The hyperfine ground state of an organic radical with 18 nuclei

A spin 1/2, S₁, has H = Σ A S₁·I (model values, MHz) with 2 × ¹⁹F (I = 1/2, A = 60), 3 × ¹³C (I = 1/2, A = 30), 2 × ¹⁹F (I = 1/2, A = 20), 3 × ¹H (I = 1/2, A = 8), 1 × ¹H (I = 1/2, A = 4), 3 × ¹⁴N (I = 1, A = −1), 2 × ¹H (I = 1/2, A = −3) and 2 × ¹H (I = 1/2, A = −24). Bound the lowest energy E₀.

Bounds are rounded outwards (lower ones down, upper ones up), term by term in the sums for δ. Errors come from the printed bounds.

E₀ is at least the sum of the minima of H's parts, and for spins a ≤ b a dot product lies between −a(b+1) and ab. Nucleus by nucleus, E₀ ≥ −2×60×(1/2)×(1/2 + 1) − 3×30×(1/2)×(1/2 + 1) − 2×20×(1/2)×(1/2 + 1) − 3×8×(1/2)×(1/2 + 1) − 4×(1/2)×(1/2 + 1) − 3×1×(1/2)×1 − 2×3×(1/2)×(1/2) − 2×24×(1/2)×(1/2) = −223.5.

Call the groups' total spins S₂ to S₉. A star of bonds has no sign problem, so by Perron–Frobenius the ground state has each at its largest size, K = 2×1/2 = 1 for S₂, 3×1/2 = 3/2 for S₃, 2×1/2 = 1 for S₄, 3×1/2 = 3/2 for S₅, 1/2 for S₆, 3×1 = 3 for S₇, 2×1/2 = 1 for S₈ and 2×1/2 = 1 for S₉. Lieb–Mattis gives its total spin, S = |1 + 3/2 + 1 + 3/2 + 1/2 − 3 − 1 − 1 − 1/2| = 0. The collinear state gives E₀ ≤ −(1/2)×(60×1 + 30×3/2 + 20×1 + 8×3/2 + 4×1/2 + 1×3 + 3×1 + 24×1) = −84.5, and group by group E₀ ≥ −60×(1/2)×(1 + 1) − 30×(1/2)×(3/2 + 1) − 20×(1/2)×(1 + 1) − 8×(1/2)×(3/2 + 1) − 4×(1/2)×(1/2 + 1) − 1×(1/2)×3 − 3×(1/2)×1 − 24×(1/2)×1 = −145.5.

Slice the couplings into nested layers, each with one coupling to a sum of spins S(…):
  30 S₁·S₂ ≥ −30×(1/2)×(1 + 1) = −30
  10 S₁·S(2,3) ≥ −10×(1/2)×(5/2 + 1) = −17.5
  12 S₁·S(2,3,4) ≥ −12×(1/2)×(7/2 + 1) = −27
  4 S₁·S(2,3,4,5) ≥ −4×(1/2)×(5 + 1) = −12
  4 S₁·S(2…6) ≥ −4×(1/2)×(11/2 + 1) = −13
  −S₁·S₇ ≥ −1×(1/2)×3 = −1.5
  −3 S₁·S₈ ≥ −3×(1/2)×1 = −1.5
  −24 S₁·S₉ ≥ −24×(1/2)×1 = −12
So E₀ ≥ −114.5.

The negative couplings give at least −15, and the positive ones can be treated better. For spin 1/2 and A > 0 the ground state has every group up and the central spin down, mixed with single flip-flops. Its energy is −ΣAK/2 − δ, where the secular equation reads δ = Σ A²K/(2ΣAK + 2δ − A). Here 2ΣAK = 278 and A²K = 60²×1 = 3600, 30²×3/2 = 1350, 20²×1 = 400, 8²×3/2 = 96, 4²×1/2 = 8. The right side falls with δ, so upper and lower bounds alternate, starting from half the largest A:
  δ ≤ 30 gives δ ≥ 3600/278 + 1350/308 + 400/318 + 96/330 + 8/334 ≥ 12.94 + 4.38 + 1.25 + 0.29 + 0.02 = 18.88
  δ ≥ 18.88 gives δ ≤ 3600/255.76 + 1350/285.76 + 400/295.76 + 96/307.76 + 8/311.76 ≤ 14.08 + 4.73 + 1.36 + 0.32 + 0.03 = 20.52
  δ ≤ 20.52 gives δ ≥ 3600/259.04 + 1350/289.04 + 400/299.04 + 96/311.04 + 8/315.04 ≥ 13.897 + 4.67 + 1.337 + 0.308 + 0.025 = 20.237
  δ ≥ 20.237 gives δ ≤ 3600/258.474 + 1350/288.474 + 400/298.474 + 96/310.474 + 8/314.474 ≤ 13.928 + 4.68 + 1.341 + 0.31 + 0.026 = 20.285
So E₀ ≥ −15 − (278/4 + 20.285) = −104.785.

From above, couple spins of sizes a and b to c (a ⊗ b → c), step by step. In a coupled state Sᵢ acts as gᵢS(X) (projection theorem), with g = 1 at first. Joining X to Y adds the energy G times the product S(X)·S(Y), where G = Σ A gᵢgⱼ over the bonds between them:
  Align S(1,9) to 3/2: g = 1/3 for spin 1/2 and 2/3 for spin 1, inner bonds −24×0.5 = −12.
  Align S(2,3,4) to 7/2: g = 2/7 for spin 1 and 3/7 for spin 3/2.
  Align S(5,6) to 2: g = 1/4 for spin 1/2 and 3/4 for spin 3/2.
  Align S(7,8) to 4: g = 1/4 for spin 1 and 3/4 for spin 3.
  S(1,9) with S(2,3,4), 3/2 ⊗ 7/2 → 2: product (6 − 3.75 − 15.75)/2 = −6.75, G = 60×(2/7)×(1/3) + 30×(1/3)×(3/7) + 20×(2/7)×(1/3) = 250/21, energy −1125/14; g scales by (3.75 − 6.75)/6 = −1/2 and 3/2.
  S(1,2,3,4,9) with S(5,6), 2 ⊗ 2 → 4: product (20 − 6 − 6)/2 = 4, G = 8×(−1/6)×(3/4) + 4×(−1/6)×(1/4) = −7/6, energy −14/3; g scales by 1/2 and 1/2.
  S(1…6,9) with S(7,8), 4 ⊗ 4 → 0: product (0 − 20 − 20)/2 = −20, G = −1×(−1/12)×(3/4) − 3×(−1/12)×(1/4) = 0.125, energy −2.5.
So E₀ ≤ −12 − 1125/14 − 14/3 − 2.5 = −2090/21, with S = 0.

Diagonalizing 4448 states certifies −103.746 ≤ E₀ ≤ −103.745 MHz. Measured from the upper end, and relative to the 19.245 that it gains below the collinear state, the errors are 622% for nuclei, 217% for groups, 56% for layers, 5.4% for δ and 22% for the coupled state.